Temple and Lehmann bounds for a potential that changes its power in the s wave

In the continuum in three dimensions, H = −∇² + V(r) (ħ = 1, mass ½), with V(r) = 0.5(1 + r²)^(3/2). Bound the lowest level E with ℓ = 0, using N-term polynomials in r times r e^(−1.5r) or in r² times r e^(−0.6r²) as reduced radial functions. Errors are relative to the kinetic energy.

Bounds are rounded outwards (lower ones down, upper ones up). Errors and the gap come from the printed numbers; errors marked "under" are worst cases, rounded up.

Temple's bound, E ≥ ⟨H⟩ − σ²/(ρ − ⟨H⟩) with σ² = ⟨H²⟩ − ⟨H⟩², follows from (H − E)(H − ρ) ≥ 0. It needs a ρ above ⟨H⟩ and no higher than the rest of this sector's spectrum. Interval arithmetic shows V ≥ −0.466 + 1.4884r². That harmonic potential, a constant plus b²r² with b = 1.22, adds b(4n + 3) to that constant for n nodes. It therefore has its second level at −0.466 + 1.22·7 ≈ 8.074, so take ρ = 8.074. For reference, node counting gives 3.59968174 < E < 3.59968175, with a kinetic energy near 1.71. The tables give the N-term Ritz upper bound, that state's variance and Temple bound, and Lehmann's lower bound. Brackets give errors from the middle of the node count's interval.

For u = r e^(−1.5r), Hu/u = 3/r − 2.25 + 0.5(1 + r²)^(3/2). ⟨1/r⟩ = 3/2 = 1.5 and ⟨(1 + r²)^(3/2)⟩ ≈ 4.10662, so ⟨H⟩ ≈ 4.30331. The square is 9/r² − 13.5/r + 5.0625 + 0.25(1 + r²)³ + 3(1 + r²)^(3/2)/r − 2.25(1 + r²)^(3/2), so ⟨H²⟩ ≈ 40.50 − 20.25 + 5.06 + 11.50 + 10.78 − 9.24 ≈ 38.35 and σ² ≈ 19.83. Temple subtracts 19.83/3.771 ≈ 5.259.
With u normalized and ru added, the matrices of 1, H and H² are S ≈ [[1, 1], [1, 1.33333]], H ≈ [[4.30331, 4.12378], [4.12378, 8.01644]] and G ≈ [[38.348, 21.7026], [21.7026, 100.991]]. From the unrounded entries, Ritz's equation is λ² − 16.5199λ + 52.4751 ≈ 0. Lehmann's bound, the best Temple bound in the span, is the root below ρ of det(G − ρH − λ(H − ρS)), here λ² − 45.4742λ + 0.710002 ≈ 0.
N | Ritz | its σ² | its Temple bound | Lehmann
1 | 4.31 (42%) | 19.8 | −0.96 (267%) | −0.96 (267%)
2 | 4.30 (41%) | 18.06 | −0.49 (239%) | 0.01 (210%)
3 | 3.78 (11%) | 6.19 | 2.33 (74%) | 3.02 (34%)
4 | 3.659 (3.5%) | 4.13 | 2.72 (51%) | 3.38 (13%)
6 | 3.624 (1.4%) | 2.44 | 3.07 (31%) | 3.48 (7.0%)
8 | 3.6048 (0.30%) | 0.703 | 3.44 (9.3%) | 3.572 (1.6%)
At N = 8 (1.2 s), the Ritz state's innermost 1% of probability carries 75% of σ², and its outermost 1% carries 13%.

For u = r e^(−0.6r²), Hu/u = 3.6 − 1.44r² + 0.5(1 + r²)^(3/2). ⟨r²⟩ = 5/4 = 1.25 and ⟨(1 + r²)^(3/2)⟩ ≈ 3.616677, so ⟨H⟩ ≈ 3.608339. The square is 12.96 − 10.368r² + 2.0736r⁴ + 0.25(1 + r²)³ + 3.6(1 + r²)^(3/2) − 1.44r²(1 + r²)^(3/2), so ⟨H²⟩ ≈ 12.960000 − 12.960000 + 5.400000 + 5.039497 + 13.020039 − 10.379125 ≈ 13.08041 and σ² ≈ 0.06030. Temple subtracts 0.06030/4.466 ≈ 0.01350.
Adding r²u gives S ≈ [[1, 1.25], [1.25, 2.60417]], H ≈ [[3.60834, 4.35386], [4.35386, 14.1069]] and G ≈ [[13.0804, 14.5014], [14.5014, 91.4811]]. From the unrounded entries, Ritz's equation is λ² − 12.11424λ + 30.66863 ≈ 0. Lehmann's is λ² − 12.70585λ + 32.75282 ≈ 0.
N | Ritz | its σ² | its Temple bound | Lehmann
1 | 3.6084 (0.51%) | 0.0603 | 3.5948 (0.29%) | 3.5948 (0.29%)
2 | 3.6036 (0.23%) | 0.0399 | 3.5946 (0.30%) | 3.5948 (0.29%)
3 | 3.5997294 (0.0028%) | 0.000848 | 3.59953 (0.0089%) | 3.59955 (0.0077%)
4 | 3.59968378 (0.00012%) | 0.0000438 | 3.5996739 (0.00046%) | 3.5996742 (0.00044%)
6 | 3.599681745 (under 3×10⁻⁷%) | 1.22×10⁻⁷ | 3.599681717 (under 2×10⁻⁶%) | 3.599681717 (under 2×10⁻⁶%)
At N = 6 (1.0 s), the Ritz state's innermost 1% of probability carries 6% of σ², and its outermost 1% carries 54%.

With ρ = 8.074, the tables give at best 3.599681717 ≤ E ≤ 3.599681745, a gap of 1.6×10⁻⁶%.